Raising a lower bound one Pauli string at a time: one C=N bond and one N–O σ bond of formaldoxime

Formaldoxime (CH₃NO, SMILES C=NO). Bond lengths in Å: C–N 1.26; N–O 1.39. We keep 6 electrons in 6 localized RHF/6-31G* orbitals, and freeze the other 18. Filled in the mean field: 1 = σ(C–N), 2 = σ(N–O), 3 = π(C–N). Empty: 4 = π*(C–N), 5 = σ*(N–O), 6 = σ*(C–N).

We keep only the states in which each of the orbital pairs (1, 6), (2, 5) and (3, 4) holds one up and one down electron. Each electron is then a qubit, which is 0 in the first orbital of its pair and 1 in the second. Qubits 1, 2 and 3 are the pairs' up electrons, and 4, 5 and 6 their down electrons. Leaving out states can only raise the energy, so a lower bound for these qubits is not one for the whole active space. In Pauli strings, with rounded coefficients in millihartree and without its constant or any very small terms, H is defined as the average of this sum and its image under the exchange of qubits 1 ↔ 4, 2 ↔ 5 and 3 ↔ 6:
12 X1 − 1429 Z1 + 35 X2 − 966 Z2 + 20 X3 − 366 Z3 − 75 X1X2 + 13 X1Z2 + 4 Y1Y2 + 3 Z1X2 + 158 X1X3 − 14 X1Z3 − 23 Y1Y3 − 12 Z1X3 − 14 Z1Z3 + 158 X1X4 − 27 X1Z4 + 20 Z1Z4 − 106 X1X5 + 26 X1Z5 + 8 Z1X5 + 237 X1X6 − 10 X1Z6 − 25 Z1X6 + 16 Z1Z6 − 76 X2X3 + 3 X2Z3 + 2 Y2Y3 + 14 Z2X3 + 203 X2X5 − 51 X2Z5 + 19 Z2Z5 − 104 X2X6 + 2 X2Z6 + 18 Z2X6 + 2 Z2Z6 + 153 X3X6 − 16 X3Z6 + 7 Z3Z6

E₀ is the lowest eigenvalue of this H. Its energy is linear in the moments, the expectation values of Pauli strings. As H is real, we can take the state to be real, so that strings with an odd number of Y's have moment zero. We also average the state over the exchange, so that a string and its image have the same moment. Minimizing ⟨H⟩ over all values of the moments that meet a chosen set of necessary conditions is a semidefinite program, and gives a lower bound (the moment or sum-of-squares hierarchy, or bootstrap).

The conditions that we impose are:
- Box bounds: every moment is within ±1.
- The square O†O has ⟨O†O⟩ ≥ 0 for every real combination O of the operators in a chosen basis, so that their moment matrix ⟨A†B⟩ is positive semidefinite. The basis can hold 1 and any string on one or two qubits, times i if it has an odd number of Y's. Products follow from X² = Y² = Z² = 1, XY = iZ, YZ = iX and ZX = iY. A moment enters the program when it first appears in H or in a condition, so a larger basis can bring new unknowns. So we test a candidate on the known part of its matrix, leaving out the operators whose products with it are new moments.

This H is small enough to diagonalize, so we do that first. To make a trial state, we take the main kets of the exact lowest state, and optimize and round their amplitudes. This trial state, which we don't normalize, gives an upper bound. Its kets give the qubits in order, with Z = 1 on 0 and Z = −1 on 1.
ψ = 100|000000⟩ − 18|001001⟩ − 10|010010⟩ − 5|100100⟩ − 5|001100⟩ − 5|100001⟩ − 3|101000⟩ + 3|001010⟩ + 3|010001⟩ − 3|000101⟩ + 2|010100⟩ + 2|100010⟩ + 2|011011⟩ + |110000⟩ + |000110⟩ + |110110⟩ + |101101⟩
Its energy is U ≈ −2788.719, and its correlation energy, counted from its first ket, is 78. By the gap we mean U minus the lower bound, and by a gain or loss a rise or fall of the lower bound. We also use E₀ to judge our progress and decide when to stop.

We start with these operators in the basis:
Basis: 1, Z1, X2, Z2, Z3, Z4, X5, Z5, Z6, X1X2, X1X3, X1X4, X1X5, X1X6, X2X3, X2X4, X2X5, X2Z5, Z2X5, X2X6, X3X4, X3X5, X3X6, X4X5, X4X6, X5X6
The bound is then −2964.7.

At each step we look for single operators or small groups that would rule out the current minimizer, and shortlist them, mainly by cheap estimates that use ψ. We try each candidate by solving again, and keep the one that raises the bound most per operator. Those that we show or work through are picked afterwards: the winner, and a sample that favours large gains and violations. Choices are made before rounding, and ties or very near ties are broken arbitrarily. Gains, losses and computed bounds follow from the rounded gaps, so a very small gain or loss shows as zero. Moments, matrix entries, weights and other diagnostics are each rounded from unrounded values, so they can disagree in the last digits, or show as zero when small. Numbers are computed in floating point unless they are called proved. Proved bounds are rounded outwards, and the windows between them come from the printed numbers, as do percentages. By the minimizer we mean the optimal moments, taken near their analytic centre if they aren't unique.

The dual solution is a certificate: it writes ⟨H⟩ as the bound plus nonnegative terms, such as weighted squares. A term's slack is its value in ψ, so the slacks add up to the gap and show where the bound, or ψ, falls short. In a tight certificate, an operator's square can therefore have a large weight only if the operator nearly annihilates ψ. A certificate's split into squares isn't unique, so squares that we quote in different places can come from different splits. In tables, O combines the new operators, and perhaps some already in the basis, so that its square has a negative average at the minimizer.

Step 1. The gap is 176.0. We try 29 candidates, and show 8.
The off-diagonal moments that lower the minimizer's energy most, relative to ψ, are ⟨X1Z4⟩ = 1 (0.00 in ψ; coefficient −27 in ⟨H⟩, counting every term with this moment), ⟨Z1X6⟩ = 1 (0.00 in ψ; coefficient −25 in ⟨H⟩), ⟨Y1Y3⟩ = 1 (0.08 in ψ; coefficient −23 in ⟨H⟩) and ⟨X3Z6⟩ = 1 (0.00 in ψ; coefficient −16 in ⟨H⟩).
add | O | ⟨O†O⟩ | in ψ | gain
X6 | X6 − 0.7 Z1 − 0.7 Z4 + 1 | −2.3 | 1.2 | 58.8
X6, iY6, iX1Y6 | X6 + iY6 + X1X6 + iX1Y6 | −5.7 | 0.28 | 103.2
Z1X2 | Z1X2 − 0.7 X2 − 0.7 X2X3 − 0.7 X2X6 | −2.7 | 0.75 | 92.8
Y1Y3 | Z1 + Y1Y3 − 1.4 | −1.6 | 1.0 | 21.9
Z1X5 | Z1X5 − 0.7 X5 − 0.7 X3X5 − 0.7 X5X6 | −2.7 | 0.75 | 92.6
X2Z4 | X2Z4 − 0.7 X2 − 0.7 X2X3 − 0.7 X2X6 | −2.7 | 0.75 | 92.6
Z4X5 | Z4X5 − 0.7 X5 − 0.7 X3X5 − 0.7 X5X6 | −2.7 | 0.75 | 92.8
iX4Y6 | Z4 + iX4Y6 − 0.6 Z1 + 0.6 X4X6 | −1.6 | 0.29 | 23.3
We keep Z1X2. To see why Z1X2 and X2 go together, note that Z1X2|000000⟩ = X2|000000⟩. So this ket of ψ is annihilated by Z1X2 − X2. Its square averages to 0.025 in ψ, against 1.0 for Z1X2 alone. The new certificate has Z1X2 in the square of Z1X2 − 0.88 X2 − 0.42 Z2 − 0.16 X2X6 + …, with weight 76, and its cross terms with Z1X2 supply all of the coefficient −25 of ⟨Z1X6⟩ in ⟨H⟩.

Step 2. The gap is 83.2. We try 30 candidates, and show 9.
Terms with most slack, taking at most one from each block: 23(1 − ⟨Y1Y3⟩) has 21; 16(1 − ⟨X3Z6⟩) has 16; 14(1 − ⟨X1Z3⟩) has 14.
Off the diagonal, the energy is lowered most by ⟨Y1Y3⟩ = 1 (0.08 in ψ; coefficient −23 in ⟨H⟩), ⟨X3Z6⟩ = 1 (0.00 in ψ; coefficient −16 in ⟨H⟩), ⟨X1Z3⟩ = 1 (0.00 in ψ; coefficient −14 in ⟨H⟩) and ⟨X3⟩ = −0.53 (0.00 in ψ; coefficient 20 in ⟨H⟩).
The minimizer has ⟨X1Z3⟩ = 1 (0.00 in ψ; coefficient −14 in ⟨H⟩), ⟨X1Z6⟩ = 1 (0.00 in ψ; coefficient −10 in ⟨H⟩), ⟨X3Z6⟩ = 1 (0.00 in ψ; coefficient −16 in ⟨H⟩), ⟨X1X3⟩ = −0.01, ⟨X1X4⟩ = −0.11 and ⟨X1X6⟩ = −0.11. For O = iY3 + 0.6 X1X3 + 0.6 X3X4 + 0.6 X3X6,
⟨O†O⟩ = 2.08 − 1.2⟨X1Z3⟩ − 1.2⟨X1Z6⟩ − 1.2⟨X3Z6⟩ + 0.72⟨X1X4⟩ + 0.72⟨X1X6⟩ + 0.72⟨X1X3⟩ = 2.08 (diagonal) − 3.77 (cross terms) = −1.69, against 1.9 in ψ.
Adding iY3 would constrain ⟨X3Z6⟩, ⟨X1Z3⟩ and ⟨X1Z6⟩, whose box-bound terms have slack 16 + 14 + 10 = 40. It gains 29.7.
Other candidates:
add | O | ⟨O†O⟩ | in ψ | gain
iY4, X6, iY6 | iY6 + 0.8 X4X6 − 0.7 iY4 + 0.5 X6 | −2.3 | 1.3 | 61.2
X6, iY6, iX4Y6 | X6 + 0.9 Z4 + 0.8 iX4Y6 − 0.7 Z3 + 0.4 iY6 | −4.3 | 1.1 | 68.0
iX1Y3 | Z1 + 0.7 iX1Y3 − 0.7 | −0.80 | 0.48 | 22.3
X2Z3 | X2Z3 − 0.7 X2 − 0.7 X2X6 − 0.6 X1X2 | −2.2 | 1.0 | 39.0
X2Z6 | X2Z6 − 0.9 Z1X2 − 0.9 X2X3 | −1.8 | 1.0 | 38.7
Z3X5 | Z3X5 − 0.7 X5 − 0.7 X5X6 − 0.6 X1X5 | −2.2 | 1.0 | 38.3
Z3X6 | Z3 + Z3X6 − 1.1 | −2.1 | 1.2 | 29.9
X4Z6 | X4Z6 − 0.6 X1X4 − 0.6 X3X4 − 0.6 | −1.7 | 1.9 | 26.4
We keep X2Z3. Note that X2Z3|000000⟩ = X2|000000⟩. So this ket of ψ is annihilated by X2Z3 − X2. Its square averages to 0.14 in ψ, against 1.0 for X2Z3 alone. The new certificate has X2Z3 in the square of X2Z3 − 0.54 X2Z5 − 0.53 X2 − 0.3 X1X2 + …, with weight 23, and its cross terms with X2Z3 supply all of the coefficient −14 of ⟨X1Z3⟩ in ⟨H⟩.

Step 3. The gap is 44.2. We try 29 candidates, and show 9.
Terms with most slack: 23(1 − ⟨Y1Y3⟩) has 21; the square of X2 − 0.88 Z1X2 − 0.72 X2Z3 + 0.48 Z2 + … with weight 35 has 9.
Off the diagonal, the energy is lowered most by ⟨Y1Y3⟩ = 1 (0.08 in ψ; coefficient −23 in ⟨H⟩), ⟨X3Z6⟩ = 0.42 (0.00 in ψ; coefficient −16 in ⟨H⟩) and ⟨X3X6⟩ = −0.38 (−0.34 in ψ; coefficient 153 in ⟨H⟩).
The minimizer has ⟨Y1Y3⟩ = 1 (0.08 in ψ; coefficient −23 in ⟨H⟩) and ⟨Z1⟩ = 0.99. For O = iY4X6 + 0.7 Z6 + 0.7 X4X6,
⟨O†O⟩ = 1.98 − 1.4⟨Y1Y3⟩ − 1.4⟨Z1⟩ = 1.98 − 1.40 − 1.39 = −0.81, against 0.48 in ψ.
Adding iY4X6 would constrain ⟨Y1Y3⟩, whose box-bound term has slack 21.2. It gains 22.6.
Other candidates:
add | O | ⟨O†O⟩ | in ψ | gain
iY2, iY3, Z2X3 | iY2 + iY3 + X2Z3 + Z2X3 | −3.6 | 0.22 | 7.5
iX1Y2 | Z1 − 0.7 Z4 − 0.7 iX1Y2 | −0.82 | 0.56 | 4.3
iX1Y3 | Z1 − 0.7 Z4 + 0.7 iX1Y3 | −0.82 | 0.49 | 22.5
iY1X3 | iY1X3 + 0.7 Z3 + 0.7 X1X3 | −0.80 | 0.48 | 22.6
Z1Z3 | Z1Z3 − 0.7 Z3 + 0.7 X1X3 | −0.80 | 0.48 | 19.6
iY2X3 | Z3 − 0.7 Z6 − 0.7 iY2X3 | −0.80 | 0.58 | 2.6
iX2Y4, iX2Y6 | iX2Y4 + 0.7 X2X4 − 0.7 iX2Y6 | −0.80 | 0.48 | 30.6
Z4Z6 | Z4Z6 − 0.7 Z6 + 0.7 X4X6 | −0.80 | 0.48 | 19.6
We keep iY4X6. Note that iY4X6|000000⟩ = −X4X6|000000⟩. So this ket of ψ is annihilated by iY4X6 + X4X6. Its square averages to 0.025 in ψ, against 1.0 for iY4X6 alone. The new certificate has iY4X6 in the square of iY4X6 + 0.99 X4X6 + 0.16 Z6 − 0.4 + …, with weight 72, and its cross terms with iY4X6 supply all of the coefficient −23 of ⟨Y1Y3⟩ in ⟨H⟩.

Step 4. The gap is 21.56. We try 29 candidates, and show 7.
Terms with most slack: the square of X2 − 0.86 Z1X2 − 0.68 X2Z3 + 0.46 Z2 + … with weight 44 has 9; 4.0(1 + ⟨Y1Y2⟩) has 3.9.
Off the diagonal, the energy is lowered most by ⟨X3Z6⟩ = 0.41 (0.00 in ψ; coefficient −16 in ⟨H⟩), ⟨Z1X6⟩ = 0.22 (0.00 in ψ; coefficient −25 in ⟨H⟩), ⟨X1Z4⟩ = 0.20 (0.00 in ψ; coefficient −27 in ⟨H⟩) and ⟨X3X6⟩ = −0.372 (−0.340 in ψ; coefficient 153 in ⟨H⟩).
The minimizer has ⟨Y2Y3⟩ = −1 (−0.02 in ψ; coefficient 2 in ⟨H⟩) and ⟨Z2Z5⟩ = 0.99. For O = Z2 − 0.7 Z5 − 0.7 iX2Y3,
⟨O†O⟩ = 1.98 − 1.4⟨Z2Z5⟩ + 1.4⟨Y2Y3⟩ = 1.98 − 1.39 − 1.40 = −0.81, against 0.56 in ψ.
Adding iX2Y3 would bring in the new moments ⟨Y2Y3X5⟩ and ⟨Y1X3X5Y6⟩. It gains 6.08.
Other candidates:
add | O | ⟨O†O⟩ | in ψ | gain
iX1Y2 | Z1 − 0.7 iX1Y2 − 0.7 | −0.80 | 0.56 | 4.01
X1Z2 | Z1X2 − 0.7 X2 + 0.7 X1Z2 | −0.80 | 0.56 | 4.65
iY1X2 | Z2 − 0.7 Z5 − 0.7 iY1X2 | −0.81 | 0.55 | 9.67
Y2Y3 | Z2 − Y2Y3 − 1.4 | −1.6 | 1.2 | 4.44
iX5Y6 | Z5 − 0.7 Z2 − 0.7 iX5Y6 | −0.81 | 0.56 | 3.06
iY5X6 | iY5X6 − 0.6 Z6 + 0.6 iY4X6 + 0.6 X5X6 | −1.4 | 0.91 | 6.43
We keep iY1X2. Note that iY1X2|000000⟩ = −X1X2|000000⟩. So this ket of ψ is annihilated by iY1X2 + X1X2. Its square averages to 0.025 in ψ, against 1.0 for iY1X2 alone. The new certificate has iY1X2 in the square of X1X2 + 0.98 iY1X2 − 0.34 Z1X2 + 0.31 X2 + …, with weight 260.

If a square averages to −v at the minimizer, forcing it up to zero should raise the bound by about kv²/2, where k is its stiffness. A new operator often gains more than that, since it allows other squares too. One extra solve gives the stiffness of every square: 1/k = gᵀ(∇²Φ)⁻¹g, where g is the gradient of that average with respect to the independent moments, and Φ = −μ Σ log det is the interior-point solver's barrier, summed over the blocks and scalar inequalities, at the central path's point with μ = gap/200. These estimates can be a poor guide, so we leave them out at steps where box bounds account for much of the gap, and out of a step's table, or its set of worked examples, if that has an estimate far above the gap.

Step 5. The gap is 11.89. We try 29 candidates, and show 7.
Off the diagonal, the energy is lowered most by ⟨X3Z6⟩ = 0.51 (0.00 in ψ; coefficient −16 in ⟨H⟩), ⟨X3X6⟩ = −0.371 (−0.340 in ψ; coefficient 153 in ⟨H⟩), ⟨Z1X6⟩ = 0.12 (0.00 in ψ; coefficient −25 in ⟨H⟩) and ⟨X1X6⟩ = −0.094 (−0.082 in ψ; coefficient 237 in ⟨H⟩).
The minimizer has ⟨Y2Y3⟩ = −1 (−0.02 in ψ; coefficient 2 in ⟨H⟩), ⟨X2X3⟩ = −0.02 and ⟨Z2Z3⟩ = 0.89. For O = X2 + X3 + iY2Z3 + iZ2Y3,
⟨O†O⟩ = 4 + 4⟨X2X3⟩ − 4⟨Z2Z3⟩ + 4⟨Y2Y3⟩ = 4.00 − 0.08 − 3.56 − 4.00 = −3.64, against 0.22 in ψ.
Adding X3, iY2Z3 and iZ2Y3 would bring in 15 new moments, and give the enlarged matrix the lowest eigenvalue −1.0, whose eigenvector's square has stiffness 65, which suggests a gain of 33, except that a gain can't exceed the gap. They gain 6.99, and separately they gain 3.74, 0.15 and 2.04.
Other candidates:
add | lowest eigenvector of the enlarged matrix | eigenvalue −v | eigenvector's square in ψ | k | kv²/2 | gain
iX2Y3 | 0.7 Z2 − 0.6 iX2Y3 − 0.3 X2X3 − 0.1 Z5 + … | −0.72 | 0.087 | 100 | 26 | 7.75
Z2X3 | 0.7 X2Z3 + 0.5 Z2X3 − 0.2 X2X6 − 0.2 X2 + … | −0.52 | 0.39 | 95 | 13 | 2.64
Z2Z3 | 0.7 Z2Z3 − 0.5 X2X3 − 0.3 Z3 − 0.2 Z2 + … | −0.52 | 0.28 | 100 | 14 | 2.37
Y2Y6 | 0.6 X2X6 − 0.6 X2Z3 + 0.5 Y2Y6 + 0.2 Z1X2 + … | −0.18 | 0.086 | 560 | 9.1 | 2.96
iX5Y6 | 0.7 Z5 − 0.6 iX5Y6 − 0.3 X5X6 − 0.1 Z2 + … | −0.71 | 0.082 | 100 | 25 | 3.19
iY5X6 | 0.7 Z6 − 0.6 iY5X6 − 0.3 X5X6 − 0.1 Z3 + … | −0.71 | 0.085 | 100 | 25 | 2.19
We keep iX2Y3. Note that iX2Y3|000000⟩ = −X2X3|000000⟩. So this ket of ψ is annihilated by iX2Y3 + X2X3. Its square averages to 0.14 in ψ, against 1.0 for iX2Y3 alone. The new certificate has iX2Y3 in the square of X2X3 + 0.95 iX2Y3 + 0.33 X2X6 − 0.28 iY1X2 + …, with weight 87.

Step 6. The gap is 4.14. We try 29 candidates, and show 9.
Off the diagonal, the energy is lowered most by ⟨X1Z6⟩ = 0.32 (0.00 in ψ; coefficient −10 in ⟨H⟩), ⟨X3X6⟩ = −0.358 (−0.340 in ψ; coefficient 153 in ⟨H⟩) and ⟨X1Z4⟩ = 0.06 (0.00 in ψ; coefficient −27 in ⟨H⟩).
The minimizer has ⟨X1Z6⟩ = 0.32 (0.00 in ψ; coefficient −10 in ⟨H⟩), ⟨Z1⟩ = 0.99, ⟨X1Z3⟩ = −0.03 and ⟨Z3Z6⟩ = 0.98. For O = X1 − Z6 + 0.8 iY1 + 0.8 Z3,
⟨O†O⟩ = 3.28 − 2⟨X1Z6⟩ − 1.6⟨Z1⟩ + 1.6⟨X1Z3⟩ − 1.6⟨Z3Z6⟩ = 3.28 − 0.64 − 1.58 − 0.05 − 1.57 = −0.56, against 0.13 in ψ.
Adding X1 and iY1 would bring in 4 new moments, and give eigenvalue −0.20 and stiffness 93, so we expect 1.9. They gain 1.47, and separately they gain 1.03 and 0.00.
Other candidates:
add | eigenvector | −v | in ψ | k | kv²/2 | gain
iY2 | 0.6 iY2 − 0.5 X1X2 − 0.5 iY1X2 + 0.2 X2 + … | −0.017 | 0.0040 | 530 | 0.08 | 0.13
iX1Y2 | 0.6 iX1Y2 − 0.4 X2 + 0.4 Z1X2 − 0.3 iY1X2 + … | −0.015 | 0.0065 | 450 | 0.05 | 0.08
iY1Z6 | 0.9 Z1 − 0.3 iY1Z6 − 0.2 Z4 − 0.2 + … | −0.069 | 0.077 | 170 | 0.40 | 0.55
iX2Y4 | 0.6 X2X4 − 0.5 X2Z3 + 0.5 iX2Y4 + 0.3 X2Z5 + … | −0.16 | 0.054 | 91 | 1.2 | 1.37
X2Z4 | 0.6 X2Z4 − 0.5 X1X2 − 0.5 iY1X2 − 0.2 X2Z3 + … | −0.036 | 0.024 | 130 | 0.08 | 0.58
Y2Y4 | 0.6 X2X4 − 0.5 X2Z3 + 0.5 Y2Y4 + 0.3 X2Z5 + … | −0.15 | 0.051 | 120 | 1.4 | 1.06
X2Z6 | 0.6 X2Z6 − 0.5 X1X2 − 0.4 iY1X2 − 0.4 X2Z3 + … | −0.21 | 0.044 | 54 | 1.2 | 1.15
iX3Y6 | 0.5 iX3Y6 + 0.4 X3X6 − 0.3 iY4X6 − 0.3 X4X6 + … | −0.017 | 0.0011 | 690 | 0.10 | 0.12
We keep iX2Y4.

Step 7. The gap is 2.773. We try 29 candidates, and show 8.
Off the diagonal, the energy is lowered most by ⟨X2X3⟩ = 0.000 (−0.018 in ψ; coefficient −76 in ⟨H⟩), ⟨X1X6⟩ = −0.088 (−0.082 in ψ; coefficient 237 in ⟨H⟩), ⟨Z1X6⟩ = 0.05 (0.00 in ψ; coefficient −25 in ⟨H⟩) and ⟨X3Z6⟩ = 0.06 (0.00 in ψ; coefficient −16 in ⟨H⟩).
add | eigenvector | −v | in ψ | k | kv²/2 | gain
X3, iY3X4, iY3Z6 | 0.5 X3 + 0.4 iY3Z6 − 0.4 Z4 + 0.3 Z1 + … | −0.040 | 0.0065 | 580 | 0.46 | 0.994
X6 | 0.6 Z6 − 0.4 Z3 − 0.3 Z2 + 0.05 X6 + … | −0.0018 | 0.0048 | 13000 | 0.021 | 0.186
X6, Z1X6 | 0.5 Z1 + 0.5 Z1X6 − 0.5 X6 − 0.5 + … | −0.038 | 0.010 | 300 | 0.22 | 0.520
Z1Z4 | 0.6 Z1Z4 − 0.5 Z4 − 0.5 Z1 + 0.4 + … | −0.0034 | 0.00046 | 6400 | 0.037 | 0.030
iX2Y6 | 0.6 X2X6 + 0.5 iX2Y6 − 0.4 Z1X2 + 0.4 X2Z5 + … | −0.025 | 0.0093 | 670 | 0.21 | 0.686
X2Z6 | 0.5 X2Z6 + 0.5 Z6 − 0.3 X2X3 − 0.3 iX2Y3 + … | −0.025 | 0.010 | 76 | 0.024 | 0.316
iY3X4 | 0.5 X3X4 + 0.5 iY3X4 + 0.4 Z6 + 0.3 Z1 + … | −0.013 | 0.0013 | 250 | 0.021 | 0.056
iY3X6 | 0.5 iY3X6 + 0.4 X3X6 + 0.3 Z3 − 0.3 Z4 + … | −0.015 | 0.0011 | 280 | 0.032 | 0.059
We keep iX2Y6. The new certificate has iX2Y6 in the square of X2X6 + 0.89 iX2Y6 + 0.57 X2X4 + 0.48 iX2Y4 + …, with weight 79.

Step 8. The gap is 2.087. We try 29 candidates, and show 9.
Terms with most slack: the square of Z2 + 0.9 X1X2 + 0.82 X2X6 − 1.8 + … with weight 83 has 1.0.
(a) The minimizer has ⟨X1Z2X5X6⟩ = −0.252 (0.00 in ψ; coefficient 0 in ⟨H⟩), ⟨Z3⟩ = 0.928, ⟨X3X6⟩ = −0.343 and ⟨X1Z2X3X5⟩ = −0.01. For O = X1X6 + 0.9 iX1Y6 + 0.3 X1X3 + 0.3 Z2X5,
⟨O†O⟩ = 1.99 − 1.8⟨Z3⟩ + 0.6⟨X3X6⟩ + 0.6⟨X1Z2X5X6⟩ + 0.18⟨X1Z2X3X5⟩ = 1.990 − 1.670 − 0.206 − 0.151 − 0.002 = −0.039, against 0.11 in ψ.
Adding iX1Y6 would bring in the new moments ⟨Y1X2Y6⟩, ⟨X1X2Y3Y6⟩ and ⟨X1X2Y4Y6⟩, and give eigenvalue −0.068 and stiffness 15, so we expect 0.035. It gains 0.207.
(b) The minimizer has ⟨Z1X2X3X4⟩ = −0.29 (0.00 in ψ; coefficient 0 in ⟨H⟩) and ⟨Z1⟩ = 0.987. For O = X3X4 + iX3Y4 + 0.3 Z1X2,
⟨O†O⟩ = 2.09 − 2⟨Z1⟩ + 0.6⟨Z1X2X3X4⟩ = 2.090 − 1.974 − 0.174 = −0.058, against 0.12 in ψ.
Adding iX3Y4 would bring in the new moments ⟨Y1X5Y6⟩, ⟨Y1X2X3Y4⟩ and ⟨Y1Y3X5X6⟩, and give eigenvalue −0.043 and stiffness 52, so we expect 0.048. It gains 0.215.
Gains from other candidates: iY2 → 0.164; Z1X3 → 0.098; X2Z4 → 0.154; iY2Z4 → 0.140; iX2Y5 → 0.189; iY2X5 → 0.043; Y2Y5 → 0.120.
We keep iX3Y4. The new certificate has iX3Y4 in the square of Z4 + 0.48 iX3Y4 + 0.33 X3X4 − 1.09 + …, with weight 164, and its cross terms with iX3Y4 supply 158 of the coefficient 237 of ⟨X1X6⟩ in ⟨H⟩.

Step 9. The gap is 1.872. We try 29 candidates, and show 7.
add | eigenvector | −v | in ψ | k | kv²/2 | gain
X3 | 0.8 Z3 − 0.3 Z6 − 0.2 Z2 + 0.03 X3 + … | −0.00081 | 0.0014 | 85000 | 0.028 | 0.035
Z1X5, iY2X6, Z3X5 | 0.5 X2X6 + 0.4 Z1X5 − 0.3 X2X4 − 0.3 Z3X5 + … | −0.049 | 0.020 | 1.3 | 0.002 | 0.043
iY2Z4 | 0.6 Z6 − 0.4 Z5 + 0.2 iY2Z4 − 0.5 + … | −0.00092 | 0.0013 | 3700 | 0.002 | 0.011
X3Z6 | 0.7 Z3 − 0.2 X3X6 + 0.03 X3Z6 − 0.6 + … | −0.00071 | 0.0015 | 190000 | 0.048 | 0.067
iY3Z6 | 0.5 Z5 + 0.5 Z1 − 0.4 Z3 + 0.018 iY3Z6 + … | −0.00022 | 0.00081 | 440000 | 0.011 | 0.069
iZ3Y6 | 0.6 Z1 − 0.6 Z6 + 0.3 X3X6 + 0.022 iZ3Y6 + … | −0.00043 | 0.0010 | 250000 | 0.023 | 0.070
iY5X6 | 0.6 X5X6 + 0.6 iY5X6 + 0.5 Z1X2 − 0.2 X2Z3 + … | −0.033 | 0.014 | 2.7 | 0.001 | 0.009
We keep iZ3Y6.

With 9 operators added, the bound is −2790.521 and the gap is 1.802. We stop here, because little is left to gain in this way.

Putting every allowed operator into the basis would leave a gap of 1.349.

The sum-of-squares certificate for the conditions that we chose, rounded to rational numbers and verified in exact arithmetic, proves E₀ ≥ −2790.522. These are some of its main squares:
weight | operator | slack
355 | Z2 − 0.21 X2X5 − 0.09 Z1 − 1.01 + … | 0.46
271 | Z4 + 0.35 iX3Y4 + 0.31 iY4X6 − 1.23 + … | 0.23
132 | X2X4 + 0.97 iX2Y4 + 0.27 X2X6 + 0.22 X1X2 + … | 0.26
114 | Z6 + 0.36 iY4X6 − 0.35 X3X6 − 0.84 + … | 0.15
99 | Z1 − 0.16 iX3Y4 − 0.16 X3X4 − 0.81 + … | 0.08
81 | Z5 − 0.21 X2X5 − 0.16 iX3Y4 − 0.99 + … | 0.10

With the trial state, we have proved −2790.522 ≤ E₀ ≤ −2788.719, a window of 1.803, or 2.3% of ψ's correlation energy. Our earlier diagonalization gave E₀ ≈ −2790.069, so the lower bound is off by 0.453 and the upper by 1.350.